A moment bootstrap for the Hubbard model of poly(vinylene amine)

An infinite chain of C2H3N units is modelled by one π orbital on each of the sites A, B (carbon); C (NH). Each cell's bonds, with the far end's cell offset in brackets, are of two types:
  α: A–B, with t = 2.6
  β: B–C, C–A(1), with t = 2.1
Each site has two bonds.

  H = −Σ_bonds t T_ij + Σ_sites [(U/2) q_i² + ε q_i],

with T_ij = Σ_σ (c†_iσ c_jσ + h.c.) and q_i = n_i − Z_i. Here U = 5; ε = 0, Z = 1 on A and B; ε = −1, Z = 2 on C. Energies are in eV. There are n = 4/3 electrons per site, or 4 per cell, and e is the ground-state energy per site. Which families of operators raise the lower bound on e most?

Bounds on e are rounded outwards (lower ones down, upper ones up). Gaps and percentages come from the rounded bounds.

For any operators O_a, the matrix ⟨O_a† O_b⟩ is positive semidefinite. The expectation values (moments) of a ground state averaged over the symmetries of H obey this. So the least energy of all symmetric moments that do, and that have the given density, is a lower bound, which a sum of squares certifies. Sites are named by position, so B1 is site B of cell 1. The equations of motion
  [c↑(A1), H] = −2.1 c↑(C0) + 5(n↓(A1) − ½) c↑(A1) − 2.6 c↑(B1),
  [c↑(C0), H] = −2.1 [c↑(B0) + c↑(A1)] − 6 c↑(C0) + 5(n↓(C0) − ½) c↑(C0)
suggest which O to try.

Positive density matrices on single bonds, kept throughout, give e ≥ −1.83317. At that optimum the amplitudes g = ⟨c†_i↑ c_j↑⟩ around site A have Σg² = 0.400² + 0.230² ≈ 0.213, within Pauli's limit ⟨n↑⟩(1 − ⟨n↑⟩) = 0.561 × 0.439 ≈ 0.246. Operators are taken from windows: those of radius 0 to 6, counted in bonds, around the site C0 hold 1, 3, 5, 7, 9, 11 and 13 sites. Taking as O every c_i and c†_i in the largest window gives −1.62184. That optimum has Σg² = 0.376² + 0.176² ≈ 0.172. The site is empty, spin up, spin down or doubly occupied with probabilities 0.084, 0.368, 0.368 and 0.180, for which Cauchy–Schwarz allows 0.368(√0.084 + √0.180)² ≈ 0.188. Adding b_iσ = (2n_i,−σ − 1)c_iσ gives −1.51302. With windows of radius 0, 1, 2, 3, 5 and 6 this bound is −1.83317, −1.79905, −1.54177, −1.52627, −1.51340 and −1.51302.

Upper bounds come from trial states. Uncorrelated sites, filled at random so as to minimize just the on-site terms, have energy 0. A Hartree–Fock state with no appreciable local spins and about equal densities on equivalent sites gives e ≤ −1.32720. Matrix-product states of bond dimension 16 and 40 give e ≤ −1.48297 and −1.48308. A gap is the distance from a lower bound to −1.48308, relative to the energy 1.48308 gained over the uncorrelated sites.

Each round now tries every remaining family and keeps the best. One-site operators fill the window of radius 4, and the others that of radius 3, which has 6 bonds. Here a pair i, j is a bond; a triple i, j, k is any three connected sites; l is two bonds from i; ñ_i = n_i − 1; S is the spin. Adjoints and all spin components are included. The 4-site ρ is the density matrix of the sites C0 A1 B1 C1. A ground state also has ⟨[H, O]⟩ = 0, which is tried for number-conserving O of low degree whose equation needs no new moments. Trials above a size limit were skipped. Each entry is the rise of the rounded lower bound, in percent of the distance 0.02994 from −1.51302 to the upper bound, and 0 stands for anything under 0.05.
family | new moments at first | round 1 | round 2 | round 3 | round 4 | round 5 | round 6
{n_i, n_i², S_i, c†_i c_j} | 129 | 6.4 | 1.2 | 0.9 | 0 | 0 | 0
{c_i c_i, c_i c_j} | 43 | 2.1 | 0 | 0.8 | 0 | 0 | 0
ñ_i c_j | 113 | 29.1 | 8.4 | 5.5 | kept | kept | kept
S_i c_j | 134 | 68.6 | kept | kept | kept | kept | kept
c†_i c_j c_j | 112 | 35.6 | 14.2 | 4.6 | 1.6 | kept | kept
S_i S_j | 22 | 0 | 0 | 0 | 0 | 0 | 0
S_i b_j | 134 | 44.7 | 10.7 | 4.6 | 1.1 | not tried | not tried
ñ_i b_j | 113 | 25.6 | 4.1 | 2.8 | 0.6 | 0.3 | 0.3
c†_i c_j c_k | 398 | 35.2 | 19.6 | kept | kept | kept | kept
S_i S_l | 20 | 0 | 0 | 0 | 0 | 0 | 0
4-site ρ | 483 | 51.8 | 15.3 | 5.4 | 1.2 | 0.5 | 0.5
⟨[H, O]⟩ = 0 | 0 | 17.0 | 3.0 | 0.8 | 0.4 | 0.6 | kept
Once c†_i c_j c_k is in, the gain from {c_i c_i, c_i c_j} grows from 0% to 0.8%. Most of what 4-site ρ offered in round 1 is also supplied by S_i c_j. Most of what S_i b_j offered in round 1 is also supplied by S_i c_j.

In the ladder each row adds to those above it. The last columns are some uncertified means at one optimum. Sums and limits use their unrounded values.
added | moments | largest matrix | seconds for this solve alone | lower bound | gap | q_i² on A and B | q_i² on C | T_ij on α | T_ij on β | S_i·S_j on α | Σg² | its Cauchy–Schwarz limit
bonds only | 22 | 4 | <0.1 | −1.83317 | 24% | 0.332 | 0.252 | 1.600 | 0.922 | −0.410 | 0.213 | 0.214
c_i | 42 | 13 | <0.1 | −1.62184 | 9.4% | 0.264 | 0.192 | 1.503 | 0.702 | −0.480 | 0.172 | 0.188
b_i | 92 | 26 | 0.1 | −1.51302 | 2.0% | 0.305 | 0.163 | 1.623 | 0.574 | −0.457 | 0.185 | 0.208
S_i c_j | 226 | 38 | 0.3 | −1.49248 | 0.63% | 0.319 | 0.152 | 1.661 | 0.544 | −0.446 | 0.191 | 0.214
c†_i c_j c_k | 759 | 68 | 3 | −1.48661 | 0.24% | 0.323 | 0.149 | 1.672 | 0.534 | −0.446 | 0.192 | 0.216
ñ_i c_j | 967 | 80 | 5 | −1.48495 | 0.13% | 0.324 | 0.147 | 1.677 | 0.529 | −0.448 | 0.193 | 0.216
c†_i c_j c_j | 1211 | 92 | 7 | −1.48446 | 0.093% | 0.324 | 0.147 | 1.679 | 0.528 | −0.449 | 0.194 | 0.216
⟨[H, O]⟩ = 0 | 1211 | 92 | 7 | −1.48427 | 0.080% | 0.324 | 0.147 | 1.681 | 0.527 | −0.449 | 0.194 | 0.217
4-site ρ | 1585 | 92 | 16 | −1.48413 | 0.071% | 0.324 | 0.146 | 1.681 | 0.526 | −0.449 | 0.194 | 0.217

From the bound −1.48413 after round 6, leaving out c_i costs 0.00983; b_i costs 0.00119; S_i c_j costs 0.00064; c†_i c_j c_k costs 0.00059; c†_i c_j c_j costs 0.00039; ñ_i c_j costs 0.00037; ⟨[H, O]⟩ = 0 costs 0.00019; 4-site ρ costs 0.00014.

Result: −1.48413 ≤ e ≤ −1.48308 eV, a gap of 0.071%. The best mean-field energy found, −1.32720, is too high by 0.15588 to 0.15693.